Onsager's bound with moving nuclei: two of charge 4 and mass 4, with three of charge −1

In the 3D continuum and in atomic units, two particles of mass 4 and charge 4 and three of mass 1 and charge −1 interact by Coulomb forces alone. No exchange symmetry is imposed. Bound E, the bottom of the spectrum at zero total momentum.

Final and intermediate bounds are rounded outwards (lower ones down, upper ones up), with their coefficients rounded in the safe direction. Gaps come from the printed bounds.

1. Equal shares. Drop the repulsions, and let each particle split its kinetic energy equally among its attractive pairs. Each of the 6 pairs is a hydrogen atom, ak² − 4/r ≥ −16/(4a), where k is conjugate to r and a = 1/24 + 1/4 = 7/24. So E ≥ −96/(4·(7/24)) = −576/7 ≥ −82.29.

2. Tuned shares. Write the momenta as Q/2 + uᵢ for the positive particles and −Q/3 + vⱼ for the negative ones, where Σ uᵢ = Σ vⱼ = 0. Let S = Σ uᵢ² and S′ = Σ vⱼ². The commutators of rᵢⱼ with uᵢ, −vⱼ and Q are 1/2, 2/3 and 1 times the canonical one. The kinetic energy is S/8 + S′/2 + 11Q²/48. Since (1/2)·0.324 + (2/3)·0.793 + 116/375 = 1, k = 0.324uᵢ − 0.793vⱼ + (116/375)Q is conjugate to rᵢⱼ, and Σ k² ≤ 0.31493S + 1.2577S′ + 0.57413Q². With a = 0.396, aΣ k² is at most the kinetic energy, term by term, so E ≥ −96/(4·0.396) = −2000/33 ≥ −60.61.

3. Onsager's argument. Split 1/r = w + s with s = δ/(e^(δr) − 1). At wavenumber cδ, w's Fourier transform is proportional to 1/c² − Σ 2n/(n² + c²)², which is positive (Mathieu). So Σ qᵢqⱼw ≥ 0 with i = j included, and w(0) = δ/2. The w terms of all pairs are at least −(2·16 + 3)δ/4. Of the s terms keep only the attractions, with the last step's a and Hulthén's ak² − 4s ≥ −(4 − aδ)²/(4a):
E ≥ −6(4 − 0.396δ)²/(4·0.396) − 35δ/4 ≥ −60.61 + 13δ/4 − 0.594δ². At δ = 2.7, E ≥ −56.17.

4. A trial state. Form two separate atoms. In a product of e^(−ζr) about a nucleus, the recoil's cross terms vanish, and the reduced mass is 0.8. Each pair repels by 5ζ/8.
With one particle attached, the energy 5ζ²/8 − 4ζ is −6.4 at ζ = 3.2.
With two particles attached, the energy 5ζ²/4 − 8ζ + 5ζ/8 is −10.878125 at ζ = 2.95.
So E ≤ −6.4 − 10.878125 ≤ −17.27.

Result: −56.17 ≤ E ≤ −17.27. Relative to the trial state's total binding, 17.27, the gaps are 376% (equal shares), 251% (tuned shares) and 225% (Onsager).

Second case. Two particles of mass 10 and charge 4 and three of mass 1 and charge −1 interact by Coulomb forces alone.

1. Equal shares. Each of the 6 pairs is a hydrogen atom, ak² − 4/r ≥ −16/(4a), where k is conjugate to r and a = 1/60 + 1/4 = 4/15. So E ≥ −96/(4·(4/15)) = −90.

2. Tuned shares. The kinetic energy is S/20 + S′/2 + 23Q²/120. Since (1/2)·0.224 + (2/3)·0.867 + 0.31 = 1, k = 0.224uᵢ − 0.867vⱼ + 0.31Q is conjugate to rᵢⱼ, and Σ k² ≤ 0.15053S + 1.5034S′ + 0.5766Q². With a = 0.332, aΣ k² is at most the kinetic energy, term by term, so E ≥ −96/(4·0.332) = −6000/83 ≥ −72.29.

3. Onsager's argument. The w terms of all pairs are at least −(2·16 + 3)δ/4.
E ≥ −6(4 − 0.332δ)²/(4·0.332) − 35δ/4 ≥ −72.29 + 13δ/4 − 0.498δ². At δ = 3.3, E ≥ −66.99.

4. A trial state. Form two separate atoms. In a product of e^(−ζr) about a nucleus, the recoil's cross terms vanish, and the reduced mass is 10/11. Each pair repels by 5ζ/8.
With one particle attached, the energy 0.55ζ² − 4ζ is −80/11 at ζ = 40/11.
With two particles attached, the energy 1.1ζ² − 8ζ + 5ζ/8 is −17405/1408 at ζ = 295/88.
So E ≤ −80/11 − 17405/1408 ≤ −19.63.

Result: −66.99 ≤ E ≤ −19.63. Relative to the trial state's total binding, 19.63, the gaps are 358% (equal shares), 268% (tuned shares) and 241% (Onsager).